Building the Kantorovich potential of four electrons on 11 sites of a square lattice

A finite lattice model has four electrons, at most one per site. The sites are A (0,0), B (1,0), C (2,0), D (3,0), E (0,1), F (1,1), G (2,1), H (1,2), J (2,2), K (3,2), L (4,2):

  A B C D
  E F G
    H J K L

The softened Coulomb pair energy 300/√(r² + 4) is rounded to w = 134, 122, 106, 100, 87, 83, 80, 73, 65, 61 at squared distances r² = 1, 2, 4, 5, 8, 9, 10, 13, 17, 20. The mean occupations are ρ = A 0.2, B 0.4, C 0.45, D 0.3, E 0.3, F 0.5, G 0.55, H 0.4, J 0.45, K 0.3, L 0.15. A plan is a mixture of configurations (lists of occupied sites) with these means, and V is the least mean repulsion of any plan. No quantum state with these occupations has less.

The pair energies are
    B   C   D   E   F   G   H   J   K   L
A 134 106  83 134 122 100 100  87  73  61
B     134 106 122 134 122 106 100  87  73
C         134 100 122 134 100 106 100  87
D              80 100 122  87 100 106 100
E                 134 106 122 100  80  65
F                     134 134 122 100  80
G                         122 134 122 100
H                             134 106  83
J                                 134 106
K                                     134

Given any potential u on the sites, call a configuration's repulsion minus its sum of u its net energy. If c is the lowest of the 330 net energies, averaging gives V ≥ c + Σ u_i ρ_i. Start from u = 0. The lowest configuration is ADHL, so V ≥ c = 83 + 100 + 61 + 87 + 100 + 83 = 514.

If every lowest configuration has at most k electrons in a set S, but ρ(S) > k, raising u on S by δ gains δ(ρ(S) − k), until a fuller configuration ties. Each step scans many sets for an S with a large gain. It lists the configurations that are lowest, then one that ties with them soonest and its present net energy. A site written twice counts double, and is raised by 2δ.
1. S = BCDFGHJK has ρ = 3.35 but gets 2 from ADHL. ADHK has 3 there, at 555, so δ = 41. Now u = (0, 41, 41, 41, 0, 41, 41, 41, 41, 41, 0), c = 432, V ≥ 569.35.
2. S = BCEFGJ has ρ = 2.65 but gets at most 1 from ADHK, ADHL, BDHL. CEJL has 3 there, at 564 − 41 − 41 = 482, so δ = 50/2 = 25. Now u = (0, 66, 66, 41, 25, 66, 66, 41, 66, 41, 0), c = 407, V ≥ 610.6.
3. S = AEFGH has ρ = 1.95 but gets 1 from BDHL, CEJL. CEHL has 2 there, at 557 − 66 − 25 − 41 = 425, so δ = 18. Now u = (18, 66, 66, 41, 43, 84, 84, 59, 66, 41, 0), c = 389, V ≥ 627.7.
4. S = ABCFGJK has ρ = 2.85 but gets at most 2 from BDHL, CEHL, CEJL. BFJL has 3 there, at 615 − 66 − 84 − 66 = 399, so δ = 10. Now u = (28, 76, 76, 41, 43, 94, 94, 59, 76, 51, 0), c = 369, V ≥ 636.2.
5. S = ABCEFGHJ has ρ = 3.25 but gets 3 from BFJL, CEJL. ACFJ has 4 there, at 665 − 28 − 76 − 94 − 76 = 391, so δ = 22. Now u = (50, 98, 98, 41, 65, 116, 116, 81, 98, 51, 0), c = 303, V ≥ 641.7.
6. S = DFGH has ρ = 1.75 but gets at most 1 from ACFJ, BCEJ, BFJL, CEGJ, CEJL. ADFJ has 2 there, at 614 − 50 − 41 − 116 − 98 = 309, so δ = 6. Now u = (50, 98, 98, 47, 65, 122, 122, 87, 98, 51, 0), c = 297, V ≥ 646.2.
7. S = FGHK has ρ = 1.75 but gets 1 from ACFJ, ADFJ, BDFJ, BFJL, CEGJ. ACHK has 2 there, at 585 − 50 − 98 − 87 − 51 = 299, so δ = 2. Now u = (50, 98, 98, 47, 65, 124, 124, 89, 98, 53, 0), c = 295, V ≥ 647.7.
8. S = DGK has ρ = 1.15 but gets at most 1 from ACFJ, ACHK, ADFJ, BCHK, BDFJ, BFJL, BGHL, CEGJ, CFHL. BEGK has 2 there, at 639 − 98 − 65 − 124 − 53 = 299, so δ = 4. Now u = (50, 98, 98, 51, 65, 124, 128, 89, 98, 57, 0), c = 291, V ≥ 648.3.
9. S = CDFGH has ρ = 2.2 but gets at most 2 from ACHK, ADFJ, BCHK, BDFJ, BEGK, BGHL, CEGJ. CFHK has 3 there, at 662 − 98 − 124 − 89 − 57 = 294, so δ = 3. Now u = (50, 98, 101, 54, 65, 127, 131, 92, 98, 57, 0), c = 285, V ≥ 648.9.
10. S = ABCDEFGH has ρ = 3.1 but gets 3 from ACHK, ADFJ, BCHK, BDFJ, BGHL, CEGJ, CFHK. ADGH has 4 there, at 614 − 50 − 54 − 131 − 92 = 287, so δ = 2. Now u = (52, 100, 103, 56, 67, 129, 133, 94, 98, 57, 0), c = 279, V ≥ 649.1.
11. S = ABCDEFGKL has ρ = 3.15 but gets 3 from ACHK, ADFJ, ADGH, BCHK, BDFJ, BGHL, CEGJ, CFHK. AFGK has 4 there, at 651 − 52 − 129 − 133 − 57 = 280, so δ = 1. Now u = (53, 101, 104, 57, 68, 130, 134, 94, 98, 58, 1), c = 276, V ≥ 649.25.
12. S = AABBCEEFFGHHJ has ρ = 5.05 but gets 5 from ACHK, ADFJ, ADGH, AFGK, BCHK, BDFJ, BFGK, BGHL, CEFK, CEGJ, CFHK. ACGH has 6 there, at 662 − 53 − 104 − 134 − 94 = 277, so δ = 1. Now u = (55, 103, 105, 57, 70, 132, 135, 96, 99, 58, 1), c = 271, V ≥ 649.3.

No set is short now, yet the lowest configurations still can't be mixed into ρ. Maximizing over all potentials at once, a linear program, gives u = (55, 103, 101, 53, 72, 132, 133, 98, 99, 56, −3), c = 275 and V ≥ 649.4. Its lowest configurations do yield a plan, which attains that bound:
probability | configuration | repulsion | sum of u
0.2 | BDFJ | 106 + 134 + 100 + 100 + 100 + 122 = 662 | 387
0.2 | CEGJ | 100 + 134 + 106 + 106 + 100 + 134 = 680 | 405
0.15 | BGHL | 122 + 106 + 73 + 122 + 100 + 83 = 606 | 331
0.1 | CEFK | 100 + 122 + 100 + 134 + 80 + 100 = 636 | 361
0.1 | CFHK | 122 + 100 + 100 + 134 + 100 + 106 = 662 | 387
0.05 | ACGH | 106 + 100 + 100 + 134 + 100 + 122 = 662 | 387
0.05 | ADFJ | 83 + 122 + 87 + 100 + 100 + 122 = 614 | 339
0.05 | ADGH | 83 + 100 + 100 + 122 + 87 + 122 = 614 | 339
0.05 | AFGK | 122 + 100 + 73 + 134 + 100 + 122 = 651 | 376
0.05 | BGHK | 122 + 106 + 87 + 122 + 122 + 106 = 665 | 390
Hence V = 0.2·662 + 0.2·680 + 0.15·606 + 0.1·636 + 0.1·662 + 0.05·662 + 0.05·614 + 0.05·614 + 0.05·651 + 0.05·665 = 649.4, which is 164.81 below the mean field, Σ_{i<j} w_ij ρ_i ρ_j ≈ 814.21. Relative to that 164.81, the gap was 82% initially, 13% after step 3, 1.9% after step 6, 0.30% after step 9 and 0.061% after step 12.